How many s, p, d, f and g electrons does Fm³²⁺ have?

The fermium ion Fm³²⁺ has 68 electrons and a fixed nucleus, with H = Σᵢ(−½∇ᵢ² − 100/rᵢ) + W (continuum, nonrelativistic, atomic units), where W sums 1/rᵢⱼ over 2278 pairs. Let n count the electrons with orbital angular momentum l. Bound ⟨n⟩ in an exact ground state, of energy E.

Bounds are rounded outwards (lower ones down, upper ones up). The gap and percentages come from the printed numbers.

The Hartree–Fock determinant [Xe] 4f¹⁴ ¹S gives E ≤ −30838. So for any number t, a lower bound L on H + tn gives, in the ground state, t⟨n⟩ ≥ L − E ≥ L + 30838. Smearing the 68 electrons to Gaussians of width s lowers their repulsion, and their difference from a screening charge (charges q shaped like exp(−r²/a²)) has a positive Coulomb energy. Dropping that square gives Onsager's inequality W ≥ Σᵢu(rᵢ) − D, with u(r) = maxₛ[Σq erf(r/√(a² + s²))/r − 1/(√(2π)s)] and D = ΣΣqq′/√(π(a² + a′²)). That leaves independent electrons, whose lowest levels we add up. At t = 0, (q, a) = (3.1, 0.019), (12.3, 0.067), (29.1, 0.19), (23.2, 0.4) gives D ≤ 9289.92 (the unrounded sum of self-energies near 202, 901, 1778, 537 and cross terms near 618, 533, 203, 2005, 794, 1720). At a few radii, with one term for each Gaussian and the smeared electron's self-energy last, adding the terms as rounded:

r | best s | u(r) | screened charge 100 − ru
0.01 | 0.011 | 149 + 203 + 172 + 65 − 36 = 553 | 94.5
0.02 | 0.013 | 121 + 198 + 172 + 65 − 31 = 525 | 89.5
0.05 | 0.022 | 61.1 + 168.3 + 167.8 + 65.0 − 18.1 = 444.1 | 77.8
0.1 | 0.035 | 31.0 + 115.5 + 155.9 + 63.9 − 11.4 = 354.9 | 64.5
0.2 | 0.059 | 15.5 + 61.4 + 122.9 + 59.8 − 6.8 = 252.8 | 49.4
0.5 | 0.15 | 6.20 + 24.60 + 58.00 + 41.86 − 2.66 = 128.00 | 36.0
1 | 0.38 | 3.10 + 12.30 + 29.07 + 22.96 − 1.05 = 66.38 | 33.6

Lower bounds on the filled levels of −½∇² − 100/r + u are 1s² −4461.84, 2s² −824.01, 2p⁶ −802.92, 3s² −242.43, 3p⁶ −231.47, 3d¹⁰ −210.44, 4s² −90.26, 4p⁶ −84.91, 4d¹⁰ −74.74, 4f¹⁴ −60.55, 5s² −43.96, 5p⁶ −41.53, so E ≥ −21989.48 − 9289.92 ≥ −31280. That gap, 442 or 1.4% of the upper bound's size, gets divided by t, so t can't be small, while a large t distorts the atom.

The term tn shifts every level of one l by t, so t > 0 bounds the count from below and t < 0 from above. Each time the screening is refitted and the levels are refilled. An l that the determinant leaves empty is only lowered. The table has the best t of a round series, and, if that gives information, a smaller and a larger one.

l | t | L | count
s | 100 | −30559 | ≥ 2.7
s | 200 | −29959 | ≥ 4.3
s | 500 | −28742 | ≥ 4.1
s | −30 | −31620 | ≤ 26.1
s | −70 | −32297 | ≤ 20.9
s | −150 | −34865 | ≤ 26.9
p | 100 | −29746 | ≥ 10.9
p | 200 | −28546 | ≥ 11.4
p | 500 | −26675 | ≥ 8.3
p | −30 | −32022 | ≤ 39.5
p | −70 | −33283 | ≤ 35.0
p | −150 | −37031 | ≤ 41.3
d | 20 | −30880 | ≥ −2.1 (no information)
d | 50 | −30319 | ≥ 10.3
d | 100 | −29819 | ≥ 10.1
d | −20 | −31799 | ≤ 48.1
d | −50 | −32736 | ≤ 38.0
d | −100 | −34865 | ≤ 40.3
f | 20 | −31000 | ≥ −8.1 (no information)
f | 50 | −30836 | ≥ 0.04
f | 100 | −30836 | ≥ 0.02
f | −20 | −31632 | ≤ 39.7
f | −50 | −32321 | ≤ 29.7
f | −100 | −34050 | ≤ 32.2
g | −20 | −31305 | ≤ 23.4
g | −50 | −31652 | ≤ 16.3
g | −100 | −33029 | ≤ 22.0

With the s levels raised by 200, (q, a) = (3, 0.019), (12.1, 0.065), (30, 0.19), (22.5, 0.42) gives D ≤ 9190.85 and, per electron, the lower bounds 1s² −4263.50, 2p⁶ −804.33, 2s² −625.58, 3p⁶ −233.36, 3d¹⁰ −212.36, 4p⁶ −86.27, 4d¹⁰ −76.13, 4f¹⁴ −62.06, 3s² −44.31, 5p⁶ −42.15, 5d⁴ −37.64, so H + tn ≥ −20767.74 − 9190.85 ≥ −29959. Compared with t = 0, the filling has 4 more in 5d, with 2 fewer in 4s and 2 fewer in 5s. Hence the s count is ≥ (−29959 + 30838)/200 ≥ 4.3.

With the p levels lowered by 70, (q, a) = (3.8, 0.021), (16.5, 0.079), (29.2, 0.24), (17.8, 0.91) gives D ≤ 7812.08 and, per electron, the lower bounds 1s² −4489.44, 2p⁶ −901.67, 2s² −853.12, 3p⁶ −330.09, 3s² −270.92, 3d¹⁰ −239.50, 4p⁶ −175.92, 5p⁶ −123.16, 4s² −111.10, 6p⁶ −100.67, 4d¹⁰ −96.33, 7p⁶ −89.76, 8p⁴ −83.87, so H + tn ≥ −25470.56 − 7812.08 ≥ −33283. Compared with t = 0, the filling has 6 more in 6p, 6 more in 7p and 4 more in 8p, with 14 fewer in 4f and 2 fewer in 5s. Hence the p count is ≤ (−33283 + 30838)/(−70) ≤ 35.0.

With the f levels raised by 50, (q, a) = (2.8, 0.018), (11.9, 0.062), (19.8, 0.16), (33.2, 0.44) gives D ≤ 8407.95 and, per electron, the lower bounds 1s² −4476.94, 2s² −842.17, 2p⁶ −820.49, 3s² −261.06, 3p⁶ −250.26, 3d¹⁰ −229.69, 4s² −101.61, 4p⁶ −96.43, 4d¹⁰ −86.79, 5s² −48.06, 5p⁶ −45.58, 5d¹⁰ −41.03, 5g⁴ −28.97, so H + tn ≥ −22427.22 − 8407.95 ≥ −30836. Compared with t = 0, the filling has 10 more in 5d and 4 more in 5g, with 14 fewer in 4f. Hence the f count is ≥ (−30836 + 30838)/50 ≥ 0.04.

Taking the best rows, and that each count lies between 0 and 68:

l | determinant | certified
s | 2 + 2 + 2 + 2 + 2 | 4.3 to 20.9
p | 6 + 6 + 6 + 6 | 11.4 to 35.0
d | 10 + 10 | 10.3 to 38.0
f | 14 | 0.04 to 29.7
g | 0 | 0.0 to 16.3

The lower bounds account for 26.04 of the 68 electrons, or 38%. The table shows a positive mean count for s, p, d and f, and leaves that open for g.